XY chain of four spins with a uniform cavity mode

With Pauli matrices X, Y, Z, and no cut-off on the quanta, whose energy is the unit,
H = h + a†a + gV(a + a†), g = 0.5,
h = Z₁ + Z₂ + Z₃ + Z₄ + X₁X₂ + Y₁Y₂ + X₂X₃ + Y₂Y₃ + X₃X₄ + Y₃Y₄,
V = X₁ + X₂ + X₃ + X₄.
Enclose the lowest energy E.

Bounds are rounded outwards (lower ones down, upper ones up). Gaps come from the printed numbers.

h has the lowest level −5.236. With |A|² = A†A, dropping |a + gV|² leaves h − 0.25V² ≥ −5.798, where
V² = 4 + 2(X₁X₂ + X₁X₃ + X₁X₄ + X₂X₃ + X₂X₄ + X₃X₄).
The bound ignores the commutators
C = [h, V] = 2i(Y₁ + Y₂ + Y₃ + Y₄) − 2i(Y₁Z₂ + Z₁Y₂ + Y₂Z₃ + Z₂Y₃ + Y₃Z₄ + Z₃Y₄),
D = [V, C] = −4(Z₁ + Z₂ + Z₃ + Z₄) − 8(Y₁Y₂ − Z₁Z₂ + Y₂Y₃ − Z₂Z₃ + Y₃Y₄ − Z₃Z₄),
C†C = 40 − 8(Z₁ + Z₄) − 16(Z₂ + Z₃) + 8(X₁X₂ + Y₁Y₂ + Z₁Z₃ + Y₁Y₄ + X₂X₃ + Y₂Y₃ + Z₂Z₄ + X₃X₄ + Y₃Y₄) + 16(Y₁Y₃ + Y₂Y₄) − 8(Y₁Y₂Z₃ + Z₁Y₂Y₃ + Y₁Z₂Y₄ + Z₁Y₂Y₄ + Y₁Y₃Z₄ + Y₁Z₃Y₄ + Y₂Y₃Z₄ + Z₂Y₃Y₄) − 16(Y₁Z₂Y₃ + Y₂Z₃Y₄) + 8(Y₁Z₂Y₃Z₄ + Y₁Z₂Z₃Y₄ + Z₁Y₂Y₃Z₄ + Z₁Y₂Z₃Y₄).

Eigenstates have ⟨[H, Va]⟩ = ⟨(C − V)a − gV²⟩ = 0. Adding cg times this and its adjoint turns the square into |a + g(1 − c)V − gcC|², and leaves h − g²[(1 + c²)V² − c(1 − c)D + c²C†C]. Its lowest level, a lower bound on E for any c, is at least −5.602 at c = 0.05, −5.495 at 0.1, −5.471 at 0.15, −5.528 at 0.2 and −5.666 at 0.25 (near the best of eleven values tried, 10 ms in all). For c = 0.15 the operator is
h − 0.255625V² + 0.031875D − 0.005625C†C = −1.2475 + 0.9175(Z₁ + Z₄) + 0.9625(Z₂ + Z₃) + 0.44375(X₁X₂ + X₂X₃ + X₃X₄) + 0.7(Y₁Y₂ + Y₂Y₃ + Y₃Y₄) + 0.255(Z₁Z₂ + Z₂Z₃ + Z₃Z₄) − 0.51125(X₁X₃ + X₁X₄ + X₂X₄) − 0.09(Y₁Y₃ + Y₂Y₄) − 0.045(Z₁Z₃ + Y₁Y₄ + Z₂Z₄) + 0.045(Y₁Y₂Z₃ + Z₁Y₂Y₃ + Y₁Z₂Y₄ + Z₁Y₂Y₄ + Y₁Y₃Z₄ + Y₁Z₃Y₄ + Y₂Y₃Z₄ + Z₂Y₃Y₄) + 0.09(Y₁Z₂Y₃ + Y₂Z₃Y₄) − 0.045(Y₁Z₂Y₃Z₄ + Y₁Z₂Z₃Y₄ + Z₁Y₂Y₃Z₄ + Z₁Y₂Z₃Y₄).

The adiabatic bound works with the coordinate q = (a + a†)/2 instead. The zero-point energy of an oscillator of frequency κ gives a†a ≥ (1 − κ²)q² − (1 − κ)/2, and what is left can be minimized at each q. The lowest level of h + qV is concave in q, so it lies above its chords, and its slope is at most 4 in size. At q = 0, ±0.4, …, ±2.4 it is at least −5.237, −5.32, −5.569, −5.969, −6.49, −7.202, −8.385. With κ = 0.6 the worst piece is −5.237 − 0.2075q + 0.64q² − 0.2, at q ≈ 0.162, so E ≥ −5.454. A finer and wider grid gives −5.412 at κ = 0.65, and a coherent state at q = 0 gives E ≤ −5.236.

Ritz gives −5.338 with 1 quantum, −5.3541 with 2 and −5.357383 with 4. From below, E ≥ x if every 16×16 pivot Fₙ = h + n − x − (n + 1)g²VFₙ₊₁⁻¹V is positive, where a completed square shows Fₙ ≥ n/2 for large n. With that and Ritz at 26 quanta, E is in [−5.3574438, −5.3574437] (50 ms). Relative to the shift from h's level (≈ 0.121) the gaps are 364% (square), 94% (commutator) and 45% (adiabatic).

uncertified means | h | V² | D | C†C
lowest level at c = 0 | −5.18 | 2.49 | 19.40 | 45.81
at c = 0.15 | −5.20 | 2.30 | 17.71 | 43.47
Ritz state, with ⟨a†a⟩ ≈ 0.053 | −5.12 | 2.19 | 16.89 | 44.17

As g varies, with the lower bounds on the left:
g | square | commutator (c) | adiabatic (κ) | E | coherent state
0.125 | −5.268 | −5.250 (0.15) | −5.247 (0.98) | [−5.243, −5.242] | −5.236
0.25 | −5.365 | −5.290 (0.15) | −5.277 (0.92) | [−5.263, −5.262] | −5.236
0.375 | −5.537 | −5.361 (0.15) | −5.327 (0.82) | [−5.299, −5.298] | −5.236
0.5 | −5.798 | −5.471 (0.15) | −5.412 (0.65) | [−5.358, −5.357] | −5.236
0.75 | −8.111 | −7.292 (0.1) | −7.338 (0.05) | [−6.887, −6.886] | −6.840
1 | −13.970 | −13.538 (0.03) | −13.908 (0) | [−13.417, −13.416] | −13.403